Order of two Bloch levels at Γ in a body-centred cubic lattice with space group I4̄3m

A particle in the infinite continuum has H = −∇² + V, with

V = C₁
C₁ = sin 2x sin y sin z + cyclic

Lengths are in units of a/2π and energies of (2πħ/a)²/2m, for a cube of side a. Reciprocal vectors G = (h, j, l) have integer entries with h + j + l even, and |G|² = h² + j² + l².

At Bloch vector k = (0, 0, 0), sector A is even under (x, y, z) → (−z, −y, x), and odd under (z, y, x). Sector B is odd under (−y, −x, z) and (−y, x, −z). Bound their lowest levels, E_A and E_B, and Δ = E_B − E_A. “+ cyclic” adds the two images, under x → y → z → x, of all the terms before it in its sum.

Bounds are rounded outwards (lower ones down, upper ones up), and each term in a sum's upper bound is rounded up. Percentages and bounds on Δ come from the printed numbers.

Term by term V ≥ −(1×3) = −3, and subdividing the cell proves V ≥ v = −1.95.

Sector A has symmetrized waves of kinetic energy 2, 6, 6, …, of which five are needed.

function | kinetic energy t | mean square
f₁ = cos x sin y − sin y cos z | 2 | 1/2
f₂ = sin 2x cos y sin z − sin x cos y sin 2z | 6 | 1/4
f₃ = sin 3x sin z − sin x sin 3z | 10 | 1/2
f₄ = sin 3x cos 2y sin z − sin x cos 2y sin 3z | 14 | 1/4
f₅ = sin 2x cos 3y sin z − sin x cos 3y sin 2z | 14 | 1/4

C₁f₁ = (1/4) f₂ + (1/4) f₃ − (1/4) f₄ − (1/4) f₅
Vf₁ = 0.25 f₂ + 0.25 f₃ − 0.25 f₄ − 0.25 f₅

So f₁ has energy θ = 2, and squared couplings (after normalization) w₂ = 0.25²/2 = 0.03125, w₃ = 0.25² = 0.0625, w₄ = 0.25²/2 = 0.03125 and w₅ = 0.25²/2 = 0.03125. Orthogonal to f₁, H ≥ t + v ≥ 6 − 1.95 = 4.05. By the Schur complement, any E below 4.05 with Σ w/(t + v − E) ≤ θ − E is a lower bound. At E = 1.968 the sum is 0.03125/2.082 + 0.0625/6.082 + 0.0625/10.082 ≤ 0.0151 + 0.0103 + 0.0062 = 0.0316, and θ − E = 0.032, so E_A ≥ 1.968. Temple's inequality, with variance Σw = 0.15625 and the second level at least 4.05, gives 2 − 0.15625/2.05 ≥ 1.923. V averages 0 in f₂, so f₁ + u f₂ has energy (2 + 0.25 u + 3 u²)/(1 + 0.5 u²), and u = −0.062 gives E_A ≤ 1.993.

Sector B starts at t = 2, 4, 6, …, of which four are needed.

function | t | mean square
g₁ = cos x cos z − cos y cos z | 2 | 1/2
g₂ = sin 2x sin y sin z − sin x sin 2y sin z | 6 | 1/4
g₃ = sin 3x sin y sin 2z − sin x sin 3y sin 2z | 14 | 1/4
g₄ = sin 2x sin y sin 3z − sin x sin 2y sin 3z | 14 | 1/4

C₁g₁ = (1/4) g₂ + (1/4) g₃ + (1/4) g₄
Vg₁ = 0.25 g₂ + 0.25 g₃ + 0.25 g₄

Here θ = 2, and w₂ = 0.25²/2 = 0.03125, w₃ = 0.25²/2 = 0.03125 and w₄ = 0.25²/2 = 0.03125. E must stay below 4 − 1.95 = 2.05. At E = 1.978 the sum is 0.03125/2.072 + 0.0625/10.072 ≤ 0.0151 + 0.0063 = 0.0214, and θ − E = 0.022, so E_B ≥ 1.978. Temple's inequality, with variance Σw = 0.09375, gives 2 − 0.09375/0.05 ≥ 0.125. V averages 0 in g₂, so g₁ + u g₂ has energy (2 + 0.25 u + 3 u²)/(1 + 0.5 u²), and u = −0.062 gives E_B ≤ 1.993.

So far −0.015 ≤ Δ ≤ 0.025, which leaves the order open. Now let P project on a sector's n functions of least kinetic energy, listed above or not. Ritz's upper bound ignores the rest. Schur's lower bound keeps the couplings to them, but lowers V to −1.95 among them. Aronszajn's lowers W = V + 1.95 ≥ 0 to WP(PWP)⁻¹PW, and also bounds the second level, which Temple's inequality needs.

sector | n | Ritz (upper) | Schur | Aronszajn | Temple | (upper − best lower)/splitting | time
A | 1 | 2.000 | 1.968 | 1.969 | 1.923 | 397% | 4 ms
A | 3 | 1.993 | 1.975 | 1.975 | 1.958 | 230% | 4 ms
A | 7 | 1.9843 | 1.9779 | 1.9780 | 1.9677 | 81% | 4 ms
A | 16 | 1.979017 | 1.978972 | 1.978972 | 1.978796 | 0.58% | 5 ms
A | 38 | 1.9789785 | 1.9789762 | 1.9789762 | 1.9789612 | 0.029% | 8 ms
A | 84 | 1.97897642 | 1.97897641 | 1.97897641 | 1.97897640 | 0.00013% | 19 ms
B | 1 | 2.000 | 1.978 | 1.978 | 0.124 | 282% | 4 ms
B | 4 | 1.9922 | 1.9857 | 1.9858 | 1.9595 | 82% | 4 ms
B | 14 | 1.986825 | 1.986782 | 1.986783 | 1.986505 | 0.54% | 5 ms
B | 34 | 1.9867899 | 1.9867873 | 1.9867873 | 1.9867519 | 0.033% | 7 ms
B | 84 | 1.98678750 | 1.98678749 | 1.98678749 | 1.98678747 | 0.00013% | 18 ms

Hence 0.00781107 ≤ Δ ≤ 0.00781109, and A is lower. Among all the levels at this k (uncertified), E_A is shared by bands 6 to 8 and E_B is shared by bands 9 and 10.

First-order perturbation theory gives Δ = 0, missing the splitting. Second order gives 2 − 0.03125/4 − 0.0625/8 − 0.0625/12 ≈ 1.979167 for A, which is provably too high, by about 2.4% of |Δ|. For B it gives 2 − 0.03125/4 − 0.0625/12 ≈ 1.986979, which is provably too high, by about 2.5% of |Δ|.

Against E_A ≈ 1.97898, at n = 7 the Ritz value, 1.98430, is 0.00532 too high and the Schur bound, 1.97797, is 0.00101 too low. The omitted part of the state has mean kinetic energy 14.04 and mean potential −0.1 (uncertified), where the bound assumes −1.95. Giving every omitted function the least of their kinetic energies, 14, makes the Schur bound 1.97794, which changes its error by under 5%. Using the floor −3 instead makes the Schur bound 1.97723, which multiplies its error by 1.7.